LiHe⁴⁺ at a bond length of 2.5: a short moment bootstrap, with its complete proof

An electron moves around two fixed nuclei on the z axis: A, of charge 3, at z = −1.25, and B, of charge 2, at z = 1.25. Its distances are a from A and b from B. E is the ground-state energy. In atomic units, without the constant Coulomb energy between A and B,
  H = −∇²/2 + V, with V = −3/a − 2/b.
A large variational calculation gives a computed E, which guides the searches but is not used in the proofs. The task is to bound E from both sides without a basis set, by a proof that can be checked by hand.

Use the prolate spheroidal coordinates λ = 2(a + b)/5 and μ = 2(a − b)/5, and let p = λ² − μ², so that λ ≥ 1, −1 ≤ μ ≤ 1 and V = 4μ/(5p) − 4λ/p. The lowest state is unique and has no nodes, so it is a function of λ and μ. With Δ = ∇²,
  |∇λ|² = 16(λ² − 1)/(25p), |∇μ|² = 16(1 − μ²)/(25p), ∇λ·∇μ = 0, Δλ = 32λ/(25p), Δμ = −32μ/(25p).

Let ψ be the lowest state, ⟨X⟩ the mean of X with weight |ψ|², and g = ∇ ln ψ. For any function f, ⟨f(H − E)⟩ = 0, which after integrating by parts reads
  ⟨f|g|²/2 + f(V − E) − Δf/4⟩ = 0.
For any vector field Y, integrating by parts gives
  ⟨Y·g + div Y/2⟩ = 0,
where div(h∇v) = ∇h·∇v + hΔv. Here Y and ∇f must stay bounded near the charges, have no jumps, and grow at most like a power, so that no boundary term is left. The bootstrap keeps a few of these identities, forgets that they come from a wave function, and allows any probability distribution of the configuration and of g that satisfies them. The bound is the lowest energy of any allowed distribution. An identity that this distribution already satisfies can't improve it alone. One that it violates may not either, if other distributions tie with it. To prove a bound, add the identities with multipliers, so that f and Y become sums. Completing the square in g gives
  ⟨f(V − E) − Δf/4 + div Y/2 − |Y|²/(2f)⟩ ≤ 0, provided that f ≥ 0.
So if the function in these brackets is nowhere negative with E₀ in place of E, then (E − E₀)⟨f⟩ ≥ 0, and E ≥ E₀. “Proved” means that this was verified rigorously for all configurations by Bernstein subdivision. Proved bounds are rounded outwards, the window comes from the printed bounds, and its percentage is rounded up. Limits are for ε → 0⁺, and a vanishing probability can still add to a mean that is large there. The distributions are rounded, so they meet even the kept identities only to within about 3% of their terms.

Each round scans a list of 18 simple identities for single additions, taking each f with its matching Y. It also looks for groups, by adding all the identities up to some degree and, if they gain, dropping the least useful in turn. It sets aside additions that gain too little, are numerically doubtful, or would bring more than 6 new identities or 10 in all. Of the rest it keeps the one with the largest estimate of ln(old gap/new gap)/(n + 1), even if another has a better bound. Here n is the number of identities added, and the gap is to the computed E. Any other additions shown are picked afterwards, and only if their bounds are worse and don't nearly tie. The tests on the distributions also come afterwards, and play no part in the choice.

Start with (1) and (2):
  (1) f = 1: ⟨|g|²⟩/2 + 4⟨μ/p⟩/5 − 4⟨λ/p⟩ − E = 0.
  (2) Y = ∇λ: ⟨∇λ·g⟩ + 16⟨λ/p⟩/25 = 0.
With f = 1 and Y = 7.5∇λ, E ≥ −18 is proved.
The allowed distribution with the lowest energy is about this one (computed), which no wave function has:
  probability 1 at λ = 1/ε + 1, μ = 0 (far away, in the midplane), with g = −7.5∇λ
  probability 15ε at λ = 1, μ = ε − 1 (at A), with g = −7.5∇λ

Round 1. Some of the candidate identities, tested on this distribution with E = −18:
  (3) Y = ∇μ: ⟨∇μ·g⟩ − 16⟨μ/p⟩/25 = 0.
    Here the left side is 0 + 4.80 ≈ 4.80.
  (4) f = μ: ⟨μ|g|²⟩/2 + 8⟨μ/p⟩/25 − 4⟨λμ/p⟩ + 4⟨μ²/p⟩/5 − E⟨μ⟩ = 0.
    Here the left side is 0 − 2.4 + 30.0 + 6.0 + 0 ≈ 33.6.
  (5) Y = μ∇λ: ⟨μ∇λ·g⟩ + 16⟨λμ/p⟩/25 = 0.
    Here the left side is 0 − 4.80 ≈ −4.80.
  (6) Y = λ∇μ: ⟨λ∇μ·g⟩ − 16⟨λμ/p⟩/25 = 0.
    Here the left side is 0 + 4.80 ≈ 4.80.
  (7) Y = μ∇μ: ⟨μ∇μ·g⟩ + 8⟨1/p⟩/25 − 24⟨μ²/p⟩/25 = 0.
    Here the left side is 0 + 2.40 − 7.20 ≈ −4.80.
Adding identities to those kept so far would give (computed):
  (3): E ≥ −12.5
  (4) and (5): E ≥ −16.9
  (5): no gain (meaning under about 1% of what is left to gain)
  (6): E ≥ −13.0
  (7): E ≥ −5.9
Keep (7). The optimum is near f = 1 and Y = 4.05∇λ − 3.84μ∇μ. To more digits, its bound is −5.86.
The search goes on, and adds identities in three more rounds. A short proof is then sought for each round in turn, from the last back, and this is the latest round that gives one. The best bound proved along the way, by Bernstein subdivision, is E ≥ −5.3229, with f = 1 − 0.569μ + 0.02λ² and Y = (3.576 + 0.37λ − 2.2μ − 0.1μ²)∇λ + (2.7 − 3.444μ − 0.53μ²)∇μ.

For a short proof, settle for E₀ = −5.9. Try larger and larger scales for the multipliers, rounding them to whole numbers one at a time and optimizing the rest again. The shortest proof found has f = 14 and Y = 57∇λ − 54μ∇μ. Then
  Δf = 0
  div Y = −96(9 − 19λ − 27μ²)/(25p)
  |Y|² = 51984(λ² − 1)/(25p) + 46656μ²(1 − μ²)/(25p)
  U = f(V − E₀) − Δf/4 + div Y/2 = 0.04(2065p − 8(54 + 61λ − 35μ − 162μ²))/p
No term of f is negative, so it remains to show that 2fU ≥ |Y|². Multiply by D = 25(λ² − μ²), which is positive:
  2DU = −864 − 976λ + 560μ + 4130λ² − 1538μ²
  D|Y|² = −51984 + 51984λ² + 46656μ² − 46656μ⁴
  N = D(2fU − |Y|²) = 39888 − 13664λ + 7840μ + 5836λ² − 68188μ² + 46656μ⁴
N/(Df²) is lowest near λ = 1.2, μ = −0.88, so try simple squares, including some that are small there, along with factors that can't be negative in any configuration, and choose among them by linear programming:
  N = 472(7 − 9μ²)² + 249(5 − 4λ)² + 1053(3 − 4μ²)²/2 + 1852(λ − 1)² + 3920(1 + μ)² + 49/2
In the final forms, every term is a product of squares and of factors that are nonnegative in the allowed ranges, so N ≥ 0 everywhere, and E ≥ −5.9.

For an upper bound, try ψ = P exp(−S), with S = αλ and P a polynomial. With the parameters optimized (computed), a constant polynomial gives −3.364. Add up to three more terms, one at a time, for as long as each closes at least 5% of the gap to the computed E and leaves the working short.
For the first of them, 10 candidates are tried. The best, and a few of those that do clearly worse, would give:
  μ³: −4.255
  λ²μ²: −4.098
  λ³: −3.364
  λ²: −3.364
  μ²: −4.108
Keep μ³.
The other nine are tried for the next term, and are listed in the same way:
  λ²: −4.255
  λ³: −4.255
  μ⁴: −5.234
  λ: −4.255
  μ²: −5.126
Keep μ⁴.
The other eight are tried for the next term, and are listed in the same way:
  μ²: −5.256
  λ²μ²: −5.246
  λμ: −5.253
  μ: −5.254
  λ: −5.234
Keep μ².

Take S = 15λ/4 and P = 1 − 13μ³ + 10μ⁴ + 3μ². By the variational principle E ≤ ⟨WP² + |∇P|²/2⟩/⟨P²⟩, where ⟨X⟩ is now the mean of X with weight exp(−2S). Here
  W = V + ΔS/2 − |∇S|²/2 = (45 − 16λ + 8μ − 45λ²)/(10p)
  P² = 1 + 6μ² − 26μ³ + 29μ⁴ − 78μ⁵ + 229μ⁶ − 260μ⁷ + 100μ⁸
  |∇P|²/2 = 8(36μ² − 468μ³ + 1965μ⁴ − 2652μ⁵ − 401μ⁶ + 3120μ⁷ − 1600μ⁸)/(25p)
The volume element is proportional to λ² − μ², with μ from −1 to 1 and λ from 1 to ∞. Every integrand is then a polynomial times exp(−kλ), and the integrals Aₙ of λⁿ exp(−kλ) obey Aₙ = A₀ + nAₙ₋₁/k.
With the exact means, ⟨P²⟩ ≈ 29.228 and ⟨WP² + |∇P|²/2⟩ ≈ −153.58, which proves E ≤ −5.254.

Together, −5.9 ≤ E ≤ −5.254, a window of 0.646. The continuum starts at 0, so the state is bound, and the window is at most 13% of its binding energy.